Which orbitals give the best lower bound from a few operators: 5 electrons in 4 orbitals of the radical [N]=CCN

The radical C₂H₅N₂ (SMILES [N]=CCN, with its heavy atoms numbered from the left). Bond lengths in Å: N1–C2 1.21. We keep 5 electrons in 4 localized ROHF/6-31G orbitals of the doublet, and freeze the other 26. Filled in the mean field: 1 = sp(N1), 2 = π(N1–C2). Half filled: 3 = p(N1). Empty: 4 = π*(N1–C2).

Let a_p and b_p remove an up and a down electron from orbital p, and E_pq = a_p†a_q + b_p†b_q. Then H = Σ h_pq E_pq + ½ Σ (pq|rs) (E_pq E_rs − δ_qr E_ps) is defined by these rounded integrals, with h_pq = h_qp and (pq|rs) = (qp|rs) = (rs|pq). Any others are set to zero. That can drop small repulsion integrals. With that and the rounding, this H is only a model of the active space. Energies are in millihartree.
h11 = −2870, h22 = −2347, h33 = −2488, h44 = −2000, h12 = −1, h13 = 3, h23 = 4, h24 = −460, h34 = 2
(11|11) = 765, (11|22) = 476, (11|33) = 600, (11|44) = 489, (22|22) = 503, (22|33) = 472, (22|44) = 512, (33|33) = 612, (33|44) = 477, (44|44) = 548
(12|12) = 46, (13|13) = 88, (14|14) = 57, (23|23) = 18, (24|24) = 159, (34|34) = 16
(11|24) = 176, (22|24) = 38, (33|13) = −2, (33|24) = 126, (44|24) = 17
(12|14) = 49, (23|34) = 16

E₀ is the lowest energy of this finite-basis H for 5 electrons with total spin 1/2. ⟨H⟩ is linear in the moments γ_pq = ⟨E_pq⟩ and Γ(pq|rs) = ⟨E_pq E_rs⟩ − δ_qr γ_ps, the spin-free one- and two-electron reduced density matrices (RDMs). As H is real, we can take the state to be real, with γ_pq = γ_qp and Γ(pq|rs) = Γ(rs|pq) = Γ(qp|sr). Minimizing ⟨H⟩ over all values of the moments that meet a chosen set of necessary conditions is a semidefinite program, and gives a lower bound (the variational 2-RDM method, or bootstrap).

Our operators are the excitations E_pq, the triplet excitations M_pq = √6 b_p†a_q, the singlet pairs S_pq = b_q a_p + b_p a_q, the triplet pairs T_pq = √6 a_q a_p, the hole pairs S† and T†, and c_p = √2 a_p and c†. The square roots only clear fractions. Averaging a state over all directions of its spin leaves γ and Γ unchanged, so we always do so, for trial states too. Then γ and Γ determine the averages of our operators' products. Normal ordering gives
⟨S_pq†S_rs⟩ = Γ(pr|qs) + Γ(ps|qr)
For holes, add 2δ_pq w_rs + 2δ_rs w_pq − δ_ps w_rq − δ_rq w_ps to each Γ(pq|rs), where w = δ − γ.

The N-representability conditions that we impose are:
- Sum rules, two for the number of electrons and one for the total spin: Σ γ_pp = 5, Σ_r Γ(pq|rr) = 4γ_pq and Σ Γ(pq|qp) = −4.
- Box bounds: 0 ≤ γ_pp ≤ 2, 0 ≤ Γ(pp|qq) ≤ 4, and any other γ is within ±1 and Γ within ±2.
- ⟨A†A⟩ ≥ 0 for each single operator A above.
- The square O†O has ⟨O†O⟩ ≥ 0 for every real combination O of the operators in a chosen basis, so that their moment matrix ⟨A†B⟩ is positive semidefinite. It has a block for each type of operator, and the constant 1 counts as type E. Complete blocks give the P (S, T), Q (S†, T†) and G (E, M) conditions.

This H is small enough to diagonalize, so we do that first. To make a trial state, we take the main kets of the exact lowest state, and optimize and round their amplitudes. This trial state, which we don't normalize, gives an upper bound. In its kets, pq creates the singlet pair a_p†b_q† + a_q†b_p†, pp creates a_p†b_p†, and a lone p creates a_p†.
ψ = 50|11 22 3⟩ − 10|11 44 3⟩ + 3|11 34 2⟩ − 2|22 44 3⟩ + |11 24 3⟩
Its energy is U ≈ −7838.724, and its correlation energy, counted from its first ket, is 35. The orbitals hold 2.00, 1.92, 1.00 and 0.08 electrons. By the gap we mean U minus the lower bound, and by a gain or loss a rise or fall of the lower bound. We also solve with complete blocks beforehand, and use that bound and E₀ to judge our progress and decide when to stop.

We start with these operators in the basis:
Complete blocks: E, M
The bound is then −7865.77.

A complete block is the same condition in any orbitals, but a few operators are not, and nor are the box bounds. We add up to 9 operators in these orbitals, and then start again in atom-centred orbitals that span the same space. To set that budget, we made a first run in each set of orbitals, not shown here. Each could go past 8 operators while its gap was still large, but had to stop once it had 20 or more. They added 9 and 9 respectively. We took the smallest number, but at least 8. At each step we look for single operators or small groups that would rule out the current minimizer, and shortlist them, mainly by cheap estimates that use ψ. We try each candidate by solving again, and keep the one that raises the bound most per operator. Those that we show or work through are picked afterwards: the winner, and a sample that favours large gains and violations. Choices are made before rounding, and ties or very near ties are broken arbitrarily. Gains, losses and computed bounds follow from the rounded gaps, so a very small gain or loss shows as zero. Moments, matrix entries, weights and other diagnostics are each rounded from unrounded values, so they can disagree in the last digits, or show as zero when small. Numbers are computed in floating point unless they are called proved. Proved bounds are rounded outwards, and the windows between them come from the printed numbers, as do percentages. By the minimizer we mean the optimal moments, taken near their analytic centre if they aren't unique.

In tables, O combines the new operators, and perhaps some already in the basis, so that its square has a negative average at the minimizer.

Steps 1 and 2, showing only what we keep:
step | gap | add | O | ⟨O†O⟩ | in ψ | gain
1 | 27.05 | S11†, S33† | S11† + S33† | −0.90 | 0.006 | 16.56
2 | 10.49 | S44† | S11† + 0.1 S44† | −0.044 | 0.014 | 2.82

The dual solution is a certificate: it writes ⟨H⟩ as the bound plus nonnegative terms, such as weighted squares. A term's slack is its value in ψ, so the slacks add up to the gap and show where the bound, or ψ, falls short. In a tight certificate, an operator's square can therefore have a large weight only if the operator nearly annihilates ψ. A certificate's split into squares isn't unique, so squares that we quote in different places can come from different splits. If a square averages to −v at the minimizer, forcing it up to zero should raise the bound by about kv²/2, where k is its stiffness. A new operator often gains more than that, since it allows other squares too. One extra solve gives the stiffness of every square: 1/k = gᵀ(∇²Φ)⁻¹g, where g is the gradient of that average with respect to the independent moments, and Φ = −μ Σ log det is the interior-point solver's barrier, summed over the blocks and scalar inequalities, at the central path's point with μ = gap/200.

Step 3. The gap is 7.67. We try 22 candidates, and show 6.
Slack in each block or other part of the certificate, leaving out any that rounds to zero: single operators 0.3, E 4.5, M 2.4, S† 0.5.
The off-diagonal moments that lower the minimizer's energy most, relative to ψ, are Γ(11|24) = −0.042 (−0.031 in ψ; coefficient 352 in ⟨H⟩, counting every term with this moment), Γ(24|24) = −0.407 (−0.382 in ψ; coefficient 159 in ⟨H⟩) and Γ(14|14) = −0.14 (−0.08 in ψ; coefficient 57 in ⟨H⟩).
add | lowest eigenvector of the enlarged matrix | eigenvalue −v | eigenvector's square in ψ | k | kv²/2 | gain
S22, S33, S44 | 0.7 S33 + 0.7 S44 + 0.2 S22 | −0.14 | 0.022 | 28 | 0.27 | 0.33
S24, S33 | 0.8 S24 − 0.6 S33 | −0.014 | 0.0023 | 810 | 0.08 | 0.13
S24, S33, S44 | 0.7 S33 − 0.7 S24 + 0.3 S44 | −0.030 | 0.011 | 140 | 0.06 | 0.21
S13† | 0.7 S13† + 0.6 S11† − 0.4 S33† + 0.03 S44† | −0.0079 | 0.0013 | 350 | 0.01 | 0.01
S22† | 0.7 S22† + 0.7 S33† + 0.2 S11† + 0.2 S44† | −0.38 | 0.001 | 65 | 4.7 | 4.77
S24† | 0.7 S24† − 0.6 S33† + 0.4 S11† + … | −0.036 | <0.0001 | 760 | 0.49 | 1.20
We keep S22†, which puts a singlet pair into π(N1–C2). To see why S22† and S44† go together, note that S22†|11 44 3⟩ = S44†|11 22 3⟩. These kets have amplitudes −10 and 50 in ψ, so they cancel in S22† + 0.2 S44†. Its square averages to 0 in ψ, against 0.15 for S22† alone. The new certificate has S22† in the square of S11† + 0.49 S22† + 0.14 S44† + 0.09 S33†, with weight 71, and its cross terms with S22† supply 13 of the coefficient 18 of Γ(23|23) in ⟨H⟩.

Step 4. The gap is 2.899. We try 21 candidates, and show 9.
(a) The minimizer has Γ(23|43) = −0.016 (0.000 in ψ; coefficient 32 in ⟨H⟩), γ33 = 1.007 (1.000 in ψ), γ22 = 1.910, γ44 = 0.090, Γ(22|44) = 0.008, Γ(24|42) = −0.008 and Γ(33|33) = 0.015. For O = S24† + S33†,
⟨O†O⟩ = [2 − γ22 − γ44 + Γ(22|44) + Γ(24|42)] + [4 − 4γ33 + 2Γ(33|33)] + 4Γ(23|43) = 0.000 + 0.002 − 0.064 = −0.062, against 0.0004 in ψ.
Adding S24† would give the enlarged matrix the lowest eigenvalue −0.039, whose eigenvector's square has stiffness 520, which suggests a gain of 0.40. It gains 0.589.
(b) For O = S24 + 0.6 S33,
⟨O†O⟩ = [Γ(22|44) + Γ(24|42)] + 0.72Γ(33|33) + 2.4Γ(23|43) = 0.000 + 0.011 − 0.038 = −0.027, against 0.0034 in ψ.
Adding S24 and S33 would give eigenvalue −0.020 and stiffness 470, so we expect 0.094. They gain 0.160.
(c) The minimizer has Γ(34|34) = −0.047 (0.00 in ψ; coefficient 16 in ⟨H⟩), Γ(24|44) = 0.007 and Γ(44|44) = 0.08. For O = S33 + 0.8 S24 + 0.4 S44,
⟨O†O⟩ = 2Γ(33|33) + 0.64[Γ(22|44) + Γ(24|42)] + 0.32Γ(44|44) + 3.2Γ(23|43) + 1.6Γ(34|34) + 1.28Γ(24|44) = 0.030 + 0.000 + 0.026 − 0.051 − 0.075 + 0.009 = −0.061, against 0.033 in ψ.
Adding S24, S33 and S44 would give eigenvalue −0.034 and stiffness 170, so we expect 0.10. They gain 0.411.
Gains from other candidates: S22, S33 and S44 → 0.085; S13† → 0.021; S14† → 0.000; S23† → 0.005; T12†, T13† and T14† → 0.004; T13† and T14† → 0.003.
We keep S24†, which puts a singlet pair into π(N1–C2) and π*(N1–C2). Note that S24†|11 34 2⟩ = 0.5 S44†|11 22 3⟩ and S24†|11 24 3⟩ = −S44†|11 22 3⟩. In ψ, |11 34 2⟩, |11 24 3⟩ and |11 22 3⟩ have amplitudes 3, 1 and 50, so they cancel in S24† − 0.01 S44†. Its square averages to 0 in ψ, against 0.00038 for S24† alone. The new certificate has S24† in the square of S24† + 0.17 S11† + 0.07 S33† − 0.009 S44† + …, with weight 86, and its cross terms with S24† supply 58 of the coefficient 98 of Γ(12|14) in ⟨H⟩.

Step 5. The gap is 2.310. We try 19 candidates, and show 7.
Slack by part: single operators 0.34, E 0.59, M 1.04, S† 0.34.
Terms with most slack, taking at most one from each block: the square of M24 − 0.45 M11 − 0.19 M42 + 0.12 M22 + … with weight 93 has 0.6; the square of E23 + 0.7 E34 − 0.23 E12 − 0.52 + … with weight 6.2 has 0.45; the square of S33† + 0.8 S11† + 0.18 S22† + 0.11 S44† + … with weight 40 has 0.34.
(a) The minimizer has γ33 = 1.006 (1.000 in ψ) and γ23 = −0.04 (0.00 in ψ; coefficient 8 in ⟨H⟩). For A = S24†, B = S33† and C = S34†,
⟨A†A⟩ = 2 − γ22 − γ44 + Γ(22|44) + Γ(24|42) = 0.0007
⟨A†B⟩ = 2Γ(23|43) = −0.0020, ⟨B†B⟩ = 4 − 4γ33 + 2Γ(33|33) = 0.007
⟨A†C⟩ = −γ23 + Γ(23|44) + Γ(24|43) = 0.042, ⟨B†C⟩ = −2γ34 + 2Γ(33|34) = 0.051, ⟨C†C⟩ = 2 − γ33 − γ44 + Γ(33|44) + Γ(34|43) = 0.97
So O = A + 0.6B − 0.1C has ⟨O†O⟩ = −0.0040, against 0.010 in ψ.
Adding S34† would give eigenvalue −0.0045 and stiffness 3500, so we expect 0.035. It gains 0.138.
(b) The minimizer has γ33 = 1.006 (1.000 in ψ) and γ13 = −0.005 (0.000 in ψ; coefficient 6 in ⟨H⟩). For A = S13† and B = S33†,
⟨A†A⟩ = 2 − γ11 − γ33 + Γ(11|33) + Γ(13|31) = 0
⟨A†B⟩ = −2γ13 + 2Γ(13|33) = 0.010, ⟨B†B⟩ = 4 − 4γ33 + 2Γ(33|33) = 0.007
So O = A − 0.7B has ⟨O†O⟩ = −0.011, against 0.0015 in ψ.
Adding S13† would give eigenvalue −0.010 and stiffness 440, so we expect 0.022. It gains 0.015.
(c) The minimizer has Γ(34|34) = −0.080 (0.00 in ψ; coefficient 16 in ⟨H⟩), Γ(22|22) = 1.91, Γ(23|23) = 0.02, Γ(24|24) = −0.38, Γ(33|33) = 0.01 and Γ(44|44) = 0.08. For O = S33 + S44 + 0.2 S22,
⟨O†O⟩ = 2Γ(33|33) + 2Γ(44|44) + 0.08Γ(22|22) + 4Γ(34|34) + 0.8Γ(23|23) + 0.8Γ(24|24) = 0.02 + 0.16 + 0.15 − 0.32 + 0.02 − 0.30 = −0.27, against 0.006 in ψ.
Adding S22, S33 and S44 would give eigenvalue −0.13 and stiffness 61, so we expect 0.52. They gain 0.373.
Gains from other candidates: S33 and S44 → 0.192; S14† → 0.007; T12† and T13† → 0.002; T12†, T13† and T14† → 0.002.
We keep S34†, which puts a singlet pair into p(N1) and π*(N1–C2).

Step 6. The gap is 2.172. We try 17 candidates, and show 6.
Off the diagonal, the energy is lowered most by Γ(23|34) = −0.16 (−0.10 in ψ; coefficient 32 in ⟨H⟩), Γ(11|24) = −0.036 (−0.031 in ψ; coefficient 352 in ⟨H⟩) and Γ(24|33) = −0.021 (−0.015 in ψ; coefficient 252 in ⟨H⟩).
add | eigenvector | −v | in ψ | k | kv²/2 | gain
S22, S33, S44 | 0.7 S44 + 0.7 S33 + 0.1 S22 | −0.14 | 0.004 | 58 | 0.57 | 0.355
S33, S44 | 0.8 S33 + 0.6 S44 | −0.084 | 0.052 | 59 | 0.21 | 0.173
S12† | 0.7 S33† + 0.7 S12† + 0.03 S44† + … | −0.0076 | 0.0040 | 6.9 | <0.001 | 0.002
S13† | 0.7 S13† − 0.7 S33† + 0.08 S24† + 0.04 S22† + … | −0.012 | 0.0043 | 380 | 0.027 | 0.019
S14† | 0.7 S33† + 0.7 S14† − 0.03 S24† + 0.03 S44† + … | −0.010 | 0.0039 | 99 | 0.005 | 0.005
S23† | 0.8 S23† − 0.5 S33† − 0.2 S11† + 0.1 S34† + … | −0.010 | 0.029 | 270 | 0.014 | 0.034
We keep S22, S33 and S44. Note that S44|11 44 3⟩ = S22|11 22 3⟩. These kets have amplitudes −10 and 50 in ψ, so they cancel in S44 + 0.2 S22. Its square averages to 0.0064 in ψ, against 0.16 for S44 alone. The new certificate has S22 in the square of S44 + 0.55 S33 + 0.2 S22, with weight 3.6.

With 9 operators added, the bound is −7840.541 and the gap is 1.817.

The sum-of-squares certificate for the conditions that we chose, rounded to rational numbers and verified in exact arithmetic, proves E₀ ≥ −7840.541. These are some of its main squares:
weight | operator | slack
107 | M24 − 0.36 M11 − 0.19 M42 + 0.15 M44 + … | 0.74
96 | S11† + 0.27 S22† + 0.22 S33† + 0.11 S44† + … | 0.08
57 | E24 − 0.9 E44 − 0.82 E22 + 2.54 + … | 0.12
Note that M24|11 44 3⟩ = −M42|11 22 3⟩. These kets have amplitudes −10 and 50 in ψ, so they cancel in M24 − 0.2 M42. Its square averages to 0.011 in ψ, against 0.24 for M24 alone.

With the trial state, we have proved −7840.541 ≤ E₀ ≤ −7838.723, a window of 1.818, or 5.2% of ψ's correlation energy. Our earlier diagonalization gave E₀ ≈ −7838.854, so the lower bound is off by 1.687 and the upper by 0.131.

Now take atom-centred orbitals. In terms of the first set of orbitals χ, they are:
1 = sp(N1) ≈ χ1
2 = p(N1) ≈ 0.74χ2 + 0.68χ4
3 = p(C2) ≈ 0.68χ2 − 0.74χ4
4 = p′(N1) ≈ χ3
The integrals are rounded afresh, so E₀ may change a little:
h11 = −2870, h22 = −2646, h33 = −1701, h44 = −2488, h14 = 3, h23 = −135, h24 = 5
(11|11) = 765, (11|22) = 658, (11|33) = 308, (11|44) = 600, (22|22) = 731, (22|33) = 360, (22|44) = 600, (33|33) = 625, (33|44) = 349, (44|44) = 612
(12|12) = 99, (13|13) = 3, (14|14) = 88, (23|23) = 6, (24|24) = 33
(11|23) = −21, (22|23) = −16, (22|24) = −2, (33|23) = −11, (44|14) = −2, (44|23) = −13
(12|13) = −9

As before, we first diagonalize H, solve with complete blocks, and make a trial state:
ψ = 50|11 23 4⟩ + 35|11 22 4⟩ + 29|11 33 4⟩ + 5|11 24 3⟩ − 3|22 33 4⟩
Its energy is U ≈ −7836.387, and its correlation energy, counted from the determinant of its most occupied natural orbitals, is 35. The orbitals hold 2.00, 1.06, 0.94 and 1.00 electrons.

With the same starting basis, the bound is −7862.95.

Step 1. The gap is 26.56. We try 22 candidates, and show 9.
Slack by part: single operators 0.3, E 15.2, M 11.1.
Off the diagonal, the energy is lowered most by Γ(14|14) = −0.22 (0.00 in ψ; coefficient 88 in ⟨H⟩), Γ(12|12) = −0.15 (−0.03 in ψ; coefficient 99 in ⟨H⟩), Γ(24|24) = −0.16 (0.00 in ψ; coefficient 33 in ⟨H⟩) and Γ(12|13) = 0.14 (0.04 in ψ; coefficient −18 in ⟨H⟩).
add | eigenvector | −v | in ψ | k | kv²/2 | gain
S22, S23, S44 | 0.8 S22 + 0.5 S44 − 0.4 S23 | −0.092 | 0.036 | 88 | 0.37 | 0.64
S23, S33, S44 | 0.8 S33 + 0.5 S44 − 0.3 S23 | −0.10 | 0.031 | 83 | 0.42 | 0.76
S11†, S22† | 0.9 S11† + 0.5 S22† | −0.16 | 0.065 | 710 | 9.1 | 9.31
S11†, S22†, S44† | 0.7 S44† + 0.7 S11† + 0.4 S22† | −0.63 | 0.050 | 91 | 18 | 23.43
S11†, S33†, S44† | 0.7 S11† + 0.7 S44† + 0.3 S33† | −0.61 | 0.058 | 100 | 19 | 19.53
S11†, S44† | 0.7 S11† + 0.7 S44† | −0.45 | 0.003 | 270 | 27 | 15.91
S22†, S44† | 0.9 S44† + 0.5 S22† | −0.17 | 0.11 | 66 | 1.0 | 1.53
S23†, S44† | S44† + 0.1 S23† | −0.031 | 0.028 | 660 | 0.32 | 0.43
S33†, S44† | 0.9 S44† + 0.4 S33† | −0.12 | 0.10 | 100 | 0.72 | 1.13
We keep S11† and S44†. Since S11† puts an electron into the nearly full sp(N1), it nearly annihilates ψ, and its square averages to only 0.0054 there. The new certificate has S11† in the square of S11† + 0.93 S44†, with weight 24, and its cross terms with S11† supply all of the coefficient 88 of Γ(14|14) in ⟨H⟩.

Step 2. The gap is 10.65. We try 21 candidates, and show 7.
Slack by part: single operators 0.5, E 5.9, M 4.2, S† 0.1.
Terms with most slack: the square of E42 + 0.99 E24 − 0.59 E43 + 0.59 E34 + … with weight 20 has 2.8; the square of M12 − 0.5 M13 − 0.21 M21 − 0.04 M31 + … with weight 37 has 2.0.
Off the diagonal, the energy is lowered most by Γ(12|12) = −0.11 (−0.03 in ψ; coefficient 99 in ⟨H⟩), Γ(24|24) = −0.16 (0.00 in ψ; coefficient 33 in ⟨H⟩) and Γ(12|13) = 0.11 (0.04 in ψ; coefficient −18 in ⟨H⟩).
add | eigenvector | −v | in ψ | k | kv²/2 | gain
S22, S44 | 0.9 S44 + 0.4 S22 | −0.093 | 0.10 | 60 | 0.26 | 0.36
S23, S33, S44 | 0.7 S44 + 0.6 S33 − 0.3 S23 | −0.24 | 0.016 | 59 | 1.7 | 1.18
S33, S44 | 0.9 S44 + 0.5 S33 | −0.14 | 0.11 | 66 | 0.65 | 0.70
S22† | 0.7 S44† + 0.5 S11† + 0.5 S22† | −0.22 | 0.10 | 65 | 1.6 | 7.52
S22†, S23†, S33† | 0.7 S44† + 0.4 S22† + 0.4 S23† + 0.4 S33† + … | −0.42 | 0.023 | 27 | 2.4 | 8.41
S33† | 0.8 S44† + 0.5 S11† + 0.4 S33† | −0.18 | 0.10 | 130 | 2.1 | 3.62
T12†, T13† | 0.7 T12† − 0.7 T13† | −0.019 | 0 | 3200 | 0.58 | 0.58
We keep S22†, which puts a singlet pair into p(N1). Note that S11†|22 33 4⟩ = S22†|11 33 4⟩. These kets have amplitudes −3 and 29 in ψ, so they cancel in S11† + 0.1 S22†. Its square averages to 0.000006 in ψ, against 0.0054 for S11† alone. The new certificate has S22† in the square of S11† + 0.31 S44† + 0.2 S22†, with weight 124, and its cross terms with S22† supply all of the coefficient 99 of Γ(12|12) in ⟨H⟩.

Step 3. The gap is 3.13. We try 20 candidates, and show 6.
Terms with most slack: the square of M23 + 0.94 M11 − 0.88 M32 + 0.65 M33 + … with weight 36 has 0.7; the square of S11† + 0.52 S44† + 0.24 S22† with weight 79 has 0.7; the square of E33 + 0.29 E23 + 0.24 E22 − 1.58 + … with weight 236 has 0.31.
Off the diagonal, the energy is lowered most by Γ(24|42) = −0.72 (−0.63 in ψ; coefficient 33 in ⟨H⟩), Γ(24|24) = −0.04 (0.00 in ψ; coefficient 33 in ⟨H⟩), Γ(12|12) = −0.038 (−0.026 in ψ; coefficient 99 in ⟨H⟩) and Γ(12|13) = 0.057 (0.043 in ψ; coefficient −18 in ⟨H⟩).
add | eigenvector | −v | in ψ | k | kv²/2 | gain
S22, S33, S44 | 0.7 S44 + 0.6 S33 − 0.3 S22 | −0.091 | 0.013 | 44 | 0.18 | 0.12
S23, S33, S44 | 0.7 S44 + 0.6 S33 − 0.3 S23 | −0.17 | 0.003 | 11 | 0.16 | 0.11
S13† | 0.7 S44† + 0.7 S13† + 0.1 S22† + … | −0.0095 | 0.0067 | 16 | <0.01 | 0.00
S23†, S33† | 0.7 S44† + 0.6 S33† + 0.4 S23† + 0.2 S11† + … | −0.12 | 0.005 | 21 | 0.15 | 0.89
S33† | 0.7 S44† + 0.5 S33† − 0.5 S22† + 0.2 S11† | −0.068 | 0.014 | 70 | 0.16 | 0.55
T12†, T13† | 0.8 T12† − 0.6 T13† | −0.0041 | 0 | 6000 | 0.05 | 0.08
We keep S33†, which puts a singlet pair into p(C2). The new certificate has S33† in the square of S22† − 0.85 S33† − 0.1 S11† + …, with weight 27.

Step 4. The gap is 2.584. We try 15 candidates, and show 6.
Slack by part: single operators 0.33, E 0.44, M 1.26, S† 0.55.
add | eigenvector | −v | in ψ | k | kv²/2 | gain
S22, S33 | 0.8 S33 − 0.6 S22 | −0.0028 | 0.0055 | 6700 | 0.026 | 0.025
S12† | 0.7 S12† + 0.7 S44† + 0.05 S33† + … | −0.036 | 0.0024 | 14 | 0.009 | 0.005
S14† | 0.7 S14† − 0.6 S44† − 0.2 S33† + 0.2 S22† + … | −0.010 | 0.0027 | 400 | 0.020 | 0.014
S23† | 0.7 S44† + 0.5 S23† + 0.4 S33† + 0.3 S22† + … | −0.058 | 0.0005 | 10 | 0.017 | 0.343
S24† | 0.7 S44† + 0.5 S22† − 0.3 S33† − 0.2 S24† + … | −0.013 | 0.019 | 600 | 0.051 | 0.164
T12†, T14† | 0.7 T14† + 0.7 T12† | −0.0015 | 0.0021 | 770 | 0.001 | 0.001
We keep S23†, which puts a singlet pair into p(N1) and p(C2). The operator S23† + 0.9 S33† puts an electron into the bonding combination of p(N1) and p(C2), φ2 + 0.9φ3 (where φ_p is orbital p), which already holds 1.92 electrons. So its square averages to only 0.15 in ψ, against 1.4 for S23† alone. The new certificate has S23† in the square of S11† + 0.49 S33† + 0.22 S23† − 0.1 S22† + …, with weight 60, and its cross terms with S23† supply −5.3 of the coefficient −32 of Γ(22|23) in ⟨H⟩.

Step 5. The gap is 2.241. We try 16 candidates, and show 7.
Terms with most slack: the square of M32 − 0.87 M23 + 0.78 M22 − 0.72 M11 + … with weight 36 has 0.7; the square of E24 + 0.66 E33 + 0.62 E42 − 1.04 + … with weight 4.5 has 0.39.
add | eigenvector | −v | in ψ | k | kv²/2 | gain
S22, S23, S33, S44 | 0.7 S44 − 0.5 S23 + 0.4 S33 + 0.3 S22 | −0.092 | 0.0023 | 60 | 0.25 | 0.587
S22, S23, S44 | 0.7 S44 + 0.6 S22 − 0.5 S23 | −0.068 | 0.0028 | 96 | 0.22 | 0.191
S22, S33 | 0.8 S33 − 0.6 S22 | −0.0048 | 0.0055 | 7200 | 0.083 | 0.078
S23, S33, S44 | 0.6 S33 + 0.6 S44 − 0.4 S23 | −0.079 | 0.0029 | 89 | 0.28 | 0.312
S13† | 0.7 S44† + 0.7 S13† − 0.03 S23† + 0.03 S22† + … | −0.0078 | 0.0025 | 13 | <0.001 | 0.002
S14† | 0.7 S14† − 0.7 S44† + 0.1 S22† − 0.09 S33† + … | −0.0095 | 0.0027 | 450 | 0.020 | 0.015
S24† | 0.8 S44† + 0.4 S22† − 0.3 S33† − 0.2 S24† + … | −0.0077 | 0.013 | 1300 | 0.039 | 0.115
We keep S22, S23, S33 and S44. The operator S23 − 1.1 S33 takes an electron from the antibonding combination of p(N1) and p(C2), φ2 − 1.1φ3, which holds only 0.08 electrons. So its square averages to only 0.16 in ψ, against 1.4 for S23 alone. The new certificate has S23 in the square of S33 − 0.57 S22 − 0.19 S23 + 0.11 S44, with weight 47.

With 9 operators added, the bound is −7838.041 and the gap is 1.654.

The sum-of-squares certificate for the conditions that we chose, rounded to rational numbers and verified in exact arithmetic, proves E₀ ≥ −7838.041. These are some of its main squares:
weight | operator | slack
89 | E33 + 0.45 E22 + 0.45 E11 − 2.32 + … | 0.17
48 | M23 − 0.72 M32 − 0.64 M22 + 0.54 M11 + … | 0.47
23 | M32 + 0.49 M22 − 0.26 M33 + 0.09 M11 + … | 0.29

With the trial state, we have proved −7838.041 ≤ E₀ ≤ −7836.386, a window of 1.655, or 4.7% of ψ's correlation energy. Our earlier diagonalization gave E₀ ≈ −7836.469, so the lower bound is off by 1.572 and the upper by 0.083.

Each set of orbitals has its own trial state, and complete blocks would leave them gaps of 1.333 and 1.284. So to compare them, we give how far each gap is above that:
operators added, at most | localized orbitals | atom-centred orbitals
0 | 25.72 | 25.28
2 | 9.16 | 9.37
4 | 1.566 | 1.300
5 | 0.977 | 0.957
7 | 0.839 | 0.957
9 | 0.484 | 0.370